Is there a gap in a weighted Motzkin chain?

Each site of an infinite chain has the states |0⟩, |u⟩, |d⟩, and H = Σhᵢ, where hᵢ acts on 2 consecutive sites as P₁ + P₂ + P₃ + P₄, with orthogonal projectors on
P₁: |0u⟩ − 2|u0⟩
P₂: 2|d0⟩ − |0d⟩
P₃: |00⟩ − 4|ud⟩
P₄: |du⟩
Bound Δ, the infimum of the positive spectrum over all finite defects and domain walls between zero-energy states.

All bounds are rounded outwards (lower ones down, upper ones up). The percentage width comes from the printed bounds, as does the percentage after “at least”, which is rounded down.

The moves conserve the count N(u) − N(d). Up to period 3, the repeating patterns on which no term acts are u and d.

Upper bounds. H maps a finite defect in such patterns only to other shapes and positions of it, and any positive level among these is at least Δ (z is the Bloch phase per step, tried at ±1). A search of hundreds of defects for low levels gave these examples:
- …ddd uuu… cannot move. On it H = 1.
- …uuu 0 uuu… only hops, in steps of 1. On it 5H = 5 − 2z − 2z⁻¹. At z = 1 this is 1/5.

On 3 sites, h₁+h₂ splits the strings on which it acts into connected classes:
000 0ud u0d ud0: [[10,−20,0,−20], [−20,97,−34,0], [0,−34,85,−34], [−20,0,−34,148]]/85, characteristic polynomial 7225x⁴ − 28900x³ + 35369x² − 12938x + 144, eigenvalues 0.0115, 0.643, 1.36, 1.99
00u 0u0 u00 uud udu: [[22,−34,0,0,−20], [−34,85,−34,0,0], [0,−34,73,−20,0], [0,0,−20,80,0], [−20,0,0,0,165]]/85, characteristic polynomial (x − 1)(7225x⁴ − 28900x³ + 34969x² − 12138x + 256), eigenvalues 0.0225, 0.548, 1, 1.45, …
00d 0d0 udd d00 dud: [[22,−34,−20,0,0], [−34,85,0,−34,0], [−20,0,80,0,0], [0,−34,0,73,−20], [0,0,0,−20,165]]/85, characteristic polynomial (x − 1)(7225x⁴ − 28900x³ + 34969x² − 12138x + 16), eigenvalues 0.00132, 0.597, 1, 1.40, …
0uu u0u uu0 (and 1 more with this spectrum): [[1,−2,0], [−2,5,−2], [0,−2,4]]/5, eigenvalues 0, 3/5, 7/5
0du d0u du0: [[6,−2,0], [−2,5,−2], [0,−2,9]]/5, eigenvalues 3/5, 7/5, 2
duu (and 1 more with this spectrum): 1

Lower bounds. Let εₘ be the least nonzero level of m consecutive terms with open ends. Terms more than 1 apart commute, so their products are ≥ 0, and ‖h‖ ≤ 1. Squaring the block and adding its translates, as Knabe did, then gives Δ ≥ (mεₘ − 1)/(m − 1), which no length below makes positive. More flexibly, a semidefinite program makes Σᵢⱼhᵢhⱼ/(m − |i − j|) − γΣhᵢ/m + Y⊗1 − 1⊗Y ≥ 0 on the block, where Y acts on the excited states of m − 1 terms, within each class of strings that they connect. Over all translates Y cancels and only distant products are missing, so H² ≥ γH and Δ ≥ γ.
m | largest matrix | εₘ ≥ | in the class of | unknowns in Y | γ | seconds
2 | 5 | 0.00132 | 00d | 4 | fails (≈ −0.98) | 0.04
3 | 12 | 0.00132 | 00dd | 54 | 0.0889 | 0.1
4 | 30 | 0.00131 | 00ddd | 371 | 0.133 | 0.3
5 | 76 | 0.00131 | 00dddd | 2625 | 0.177 | 7
6 | 196 | 0.00131 | 00ddddd | – | not run | 0.2

What mattered at m = 4. Each version of that inequality is limited by a worst block state (uncertified), whose products at distance 0, 1, … add up to about the best γ, in units of its energy. With Y = 0 it has 47, 50, 3, <1% of its energy on successive terms, whereas Y forces equal shares.
version | % of its energy in the leading parts of h | products by distance | γ
Y = 0 | P₃: 50, P₄: 47, P₂: 3 | 1.000, −1.333, 0.003, 0.0001 | none
no products beyond distance 1 | P₂: 65, P₃: 29, P₄: 5, P₁: 1 | 1.0000, −0.9412 | 0.0587
full | P₂: 63, P₃: 33, P₄: 4, the rest: <1 | 1.000, −0.931, 0.038, 0.026 | 0.133

So 0.177 ≤ Δ ≤ 1/5, a width of 12% of the upper bound. The level ε₆ ≤ 0.00132, with 47, 50, 3, <1, ≈0, ≈0% of its energy on successive terms, lies at least 99% below Δ: the ends put it inside the bulk gap.